Anticommutation bounds for Ising bonds with mixed axes in a field on a strip of 11 edge-sharing triangles

With Pauli matrices X, Y, Z on 13 sites, H is the sum of
3XᵢXⱼ on i–j = 1–2, 3–5, 5–6, 6–8, 7–9, 8–10, 9–10, 9–11, 10–11, 11–13, 12–13
3ZᵢZⱼ on i–j = 1–3, 2–3, 2–4, 3–4, 4–5, 4–6, 5–7, 6–7, 7–8, 8–9, 10–12, 11–12
−Zᵢ on every site
Bound its lowest eigenvalue E₀.

Bounds, including those on the stars' eigenvalues, are rounded outwards (lower ones down, upper ones up). Percentages come from the printed bounds.

The 36 terms alone give E₀ ≥ −23×3 − 13×1 = −82. If strings P anticommute in pairs, (Σ cP)² = Σ c². Split H into such groups, and add up their minima:
  3X₁X₂ + 3Z₂Z₄ ≥ −√18
  3X₃X₅ + 3Z₃Z₄ ≥ −√18
  3X₅X₆ + 3Z₄Z₅ ≥ −√18
  3X₆X₈ + 3Z₄Z₆ ≥ −√18
  3X₇X₉ + 3Z₅Z₇ ≥ −√18
  3X₈X₁₀ + 3Z₇Z₈ ≥ −√18
  3X₉X₁₀ + 3Z₈Z₉ ≥ −√18
  3X₉X₁₁ + 3Z₁₁Z₁₂ ≥ −√18
  3X₁₀X₁₁ − Z₁₁ ≥ −√10
  3X₁₁X₁₃ − Z₁₃ ≥ −√10
  3X₁₂X₁₃ + 3Z₁₀Z₁₂ ≥ −√18
  the 14 terms left, one by one, ≥ −20
So E₀ ≥ −9×√18 − 2×√10 − 3×3 − 11×1 ≥ −64.509.

Halving some terms between two groups does better:
  1.5X₁X₂ + 3Z₂Z₃ ≥ −√11.25
  1.5X₁X₂ + 3Z₂Z₄ ≥ −√11.25
  1.5X₃X₅ + 3Z₁Z₃ ≥ −√11.25
  1.5X₃X₅ + 3Z₃Z₄ ≥ −√11.25
  1.5X₅X₆ + 3Z₄Z₅ ≥ −√11.25
  1.5X₅X₆ + 3Z₆Z₇ ≥ −√11.25
  1.5X₆X₈ + 3Z₄Z₆ ≥ −√11.25
  1.5X₆X₈ − Z₆ ≥ −√3.25
  1.5X₇X₉ + 3Z₅Z₇ ≥ −√11.25
  1.5X₇X₉ − Z₇ ≥ −√3.25
  1.5X₈X₁₀ + 3Z₇Z₈ ≥ −√11.25
  1.5X₈X₁₀ − Z₈ ≥ −√3.25
  1.5X₉X₁₀ + 3Z₁₀Z₁₂ ≥ −√11.25
  1.5X₉X₁₀ − Z₉ ≥ −√3.25
  3X₉X₁₁ + 3Z₈Z₉ ≥ −√18
  1.5X₁₀X₁₁ − Z₁₀ ≥ −√3.25
  1.5X₁₀X₁₁ − Z₁₁ ≥ −√3.25
  3X₁₁X₁₃ + 3Z₁₁Z₁₂ ≥ −√18
  1.5X₁₂X₁₃ − Z₁₂ ≥ −√3.25
  1.5X₁₂X₁₃ − Z₁₃ ≥ −√3.25
  the 5 terms left, one by one, ≥ −5
So E₀ ≥ −10×√11.25 − 8×√3.25 − 2×√18 − 5×1 ≥ −61.449.

Or split H into stars, each with the field on a site and half of each of its bonds. Their lowest eigenvalues are at least −2.916 for {1}, −4.273 for {2,12}, −5.701 for {3,7}, −7 for {4}, −5.001 for {5,6,8}, −5.148 for {9,10,11} and −3.163 for {13}, so E₀ ≥ −63.474.

From above, take a stabilizer state with Z₂ = Z₃ = Z₅ = Z₆ = Z₈ = +1 and X₁₀X₁₁ = X₁₁X₁₃ = X₁₂X₁₃ = Z₁Z₃ = Z₂Z₄ = Z₅Z₇ = Z₈Z₉ = −1. Then Z₃Z₄ = Z₂Z₄·Z₂·Z₃ = −1, Z₄Z₅ = Z₂Z₄·Z₂·Z₅ = −1, Z₄Z₆ = Z₂Z₄·Z₂·Z₆ = −1, Z₆Z₇ = Z₅Z₇·Z₅·Z₆ = −1, Z₇Z₈ = Z₅Z₇·Z₅·Z₈ = −1, Z₂Z₃ = Z₂·Z₃ = +1 (frustrated), Z₁ = Z₁Z₃·Z₃ = −1 (frustrated), Z₄ = Z₂Z₄·Z₂ = −1 (frustrated), Z₇ = Z₅Z₇·Z₅ = −1 (frustrated) and Z₉ = Z₈Z₉·Z₈ = −1 (frustrated). The other 14 terms average 0, as each anticommutes with one of these (X₁X₂ with Z₂, X₃X₅ with Z₃, X₅X₆ with Z₅, X₆X₈ with Z₆, X₇X₉ with Z₅Z₇, X₈X₁₀ with Z₈, X₉X₁₀ with Z₈Z₉, X₉X₁₁ with Z₈Z₉, …). So E₀ ≤ −12×3 − 5×1 + 4×1 + 3 = −34.

A Lanczos vector on 8192 states certifies E₀ ≤ −39.86290. Relative to that upper bound, the groups are 54% off, the stars 59% and the stabilizer state 15%. A moment bound minimizes ⟨H⟩ requiring only ⟨O†O⟩ ≥ 0, for O in the span of 1 and:
  the 39 single Paulis (183 moments after symmetry): E₀ ≥ −60.633, 52% off
  the 36 terms, knowing only which anticommute (Lovász): E₀ ≥ −60.167, 51% off
  the terms, with their true products (539 moments, 0.1 s): E₀ ≥ −43.907, 10% off
  + all strings on a site or bond (3454 moments, 9 s): E₀ ≥ −40.487, 1.6% off
  + products of touching terms (4944 moments, 29 s): E₀ ≥ −39.953, 0.23% off

Uncertified means of each type of term:
term | Lovász | last relaxation | a ground state
XX | −0.594 | −0.426 | −0.412
ZZ | −0.832 | −0.658 | −0.667
Z | 0.813 | 0.171 | 0.174